Ground-state phase diagram of the Ising model on the stretched triangular lattice

The infinite stretched triangular lattice consists of the integer points (x, y) with x + y even, with metric R² = x² + 5y². Each site has a spin σ = ±1, and H = Σ J σᵢσⱼ − Σ h σᵢ, counting each pair once, with couplings labelled by symmetry class.

class | R² | example | pairs per site
1 | 4 | (0,0) to (2,0) | 1
2 | 6 | (0,0) to (1,1) | 2
6 | 24 | (0,0) to (2,2) | 2

Bound the ground-state energy per site, E₀, for all real J₁, J₂, J₆ and h.

With spatial averages M = ⟨σ⟩ and C = ⟨σᵢσⱼ⟩, the energy per site is E = −hM + J₁C₁ + 2J₂C₂ + 2J₆C₆. An inequality that holds in every state of a small cluster can be averaged over all the cluster's symmetry images. That makes it a linear constraint on these moments in any configuration, periodic or not. Below, a, b, c, … are the values on a cluster's sites, in order, and brackets give the classes of their pairs. A star marks the image under reversal of all spins.

On the pair a (0,0), b (2,2) [in class 6], L₁ = ⟨(1−a)(1−b)⟩ = 1 − 2M + C₆ ≥ 0.
On (0,0), (1,1) [in class 2], L₂ = ⟨(1−a)(1−b)⟩ = 1 − 2M + C₂ ≥ 0.
On (0,0), (2,0) [in class 1], L₃ = ⟨(1−a)(1−b)⟩ = 1 − 2M + C₁ ≥ 0.
On the straight row a (0,0), b (1,1), c (2,2) [ab, bc in class 2; ac in 6], ⟨(a−b+c)²⟩ = 3 − 4C₂ + 2C₆ ≥ 1, as the sum is odd, so L₄ = 1 − 2C₂ + C₆ ≥ 0.
On the sites of L₄, (a+b+c)² ≥ 1 gives L₅ = 1 + 2C₂ + C₆ ≥ 0.
On (0,0), (2,0), (1,1) [ab in 1; ac, bc in 2], (a+b−c)² ≥ 1 gives L₆ = 1 + C₁ − 2C₂ ≥ 0.
On the sites of L₆, (a+b+c)² ≥ 1 gives L₇ = 1 + C₁ + 2C₂ ≥ 0.
On a (0,0), b (2,0), c (−1,1), d (1,1), e (0,2), add these lines, whose means follow the arrows:
  −(a + b + c + d) → −4M
  ab + cd → 2C₁
  ac + ad + bd + ce → 4C₂
  −be → −C₆
Over 2⁵ states the least sum is −3, so L₈ = 3 − 4M + 2C₁ + 4C₂ − C₆ ≥ 0.

These and their starred images, with the obvious 1 − C₁ ≥ 0 and 1 − C₆ ≥ 0, enclose a polytope with 12 vertices, listed here up to reversal. As E is linear, its least value at a vertex bounds E₀ from below.

vertex | k with Lₖ = 0 | M | C₁ | C₂ | C₆ | E
I | 1, 2, 3, 4, 6 | 1 | 1 | 1 | 1 | J₁ + 2J₂ + 2J₆ − h
II | 2, 2*, 5, 7, 8, 8* | 0 | 1 | −1 | 1 | J₁ − 2J₂ + 2J₆
III | 3, 3*, 6, 7, 8, 8* | 0 | −1 | 0 | 1 | 2J₆ − J₁
IV | 1, 2, 5 | 1/3 | 1 | −1/3 | −1/3 | (3J₁ − 2J₂ − 2J₆ − h)/3
V | 1, 2, 3, 5, 7, 8 | 1/3 | −1/3 | −1/3 | −1/3 | (−J₁ − 2J₂ − 2J₆ − h)/3
VI | 2, 3, 8 | 1/2 | 0 | 0 | 1 | (4J₆ − h)/2
VII | 1, 1*, 4, 5 | 0 | 1 | 0 | −1 | J₁ − 2J₆
VIII | 1, 1*, 3, 3*, 4, 5, 6, 7 | 0 | −1 | 0 | −1 | −J₁ − 2J₆

Periodic structures realize these:
I: σ = +1 everywhere.
II: σ = −1 only where x ≡ 0 mod 2 (2-site cell).
III: σ = −1 only where x − y ≡ 0 mod 4 (2-site cell).
IV: σ = −1 only where y ≡ 0 mod 3 (3-site cell).
V: σ = −1 only where x ≡ 0 mod 3 (3-site cell).
VI: σ = −1 only at (0,0), with periods (4,0), (2,2) (4-site cell).
VII: σ = −1 only where y ≡ 0, 1 mod 4 (4-site cell).
VIII: σ = −1 only where x ≡ 0, 1 mod 4 (4-site cell).

As all 12 are realized, the bound is always exact. A realized vertex is a ground state wherever no adjacent vertex (in brackets) is lower, for example:
VI: 2J₁ + 4J₂ ≥ h (I), 2J₁ + h ≥ 4J₂ (II), h ≥ 2J₁ (III), h ≥ 2J₁ + 4J₂ + 16J₆ (V).
VII: 2J₂ + 4J₆ ≥ h (I), 2J₂ + 4J₆ + h ≥ 0 (I*), 4J₆ ≥ 2J₂ + h (IV), 4J₆ + h ≥ 2J₂ (IV*), J₁ ≤ 0 (VIII).
VIII: 2J₁ + 2J₂ + 4J₆ ≥ h (I), 2J₁ + 2J₂ + 4J₆ + h ≥ 0 (I*), J₆ ≥ 0 (III), 2J₁ + 4J₆ ≥ 2J₂ + h (V), 2J₁ + 4J₆ + h ≥ 2J₂ (V*), J₁ ≥ 0 (VII).

The last table starts from the box in which each moment has its own range, and admits the Lₖ by cluster size. It counts the region's vertices and those that a structure realizes. The searches whose results were kept took 0.02 s, with candidate clusters and inequalities already listed.

inequalities | vertices | realized | relative volume
none | 16 | 2 | 7.85
up to 2 sites | 9 | 3 | 1.96
up to 3 sites | 12 | 10 | 1.02
up to 5 sites | 12 | 12 | 1.00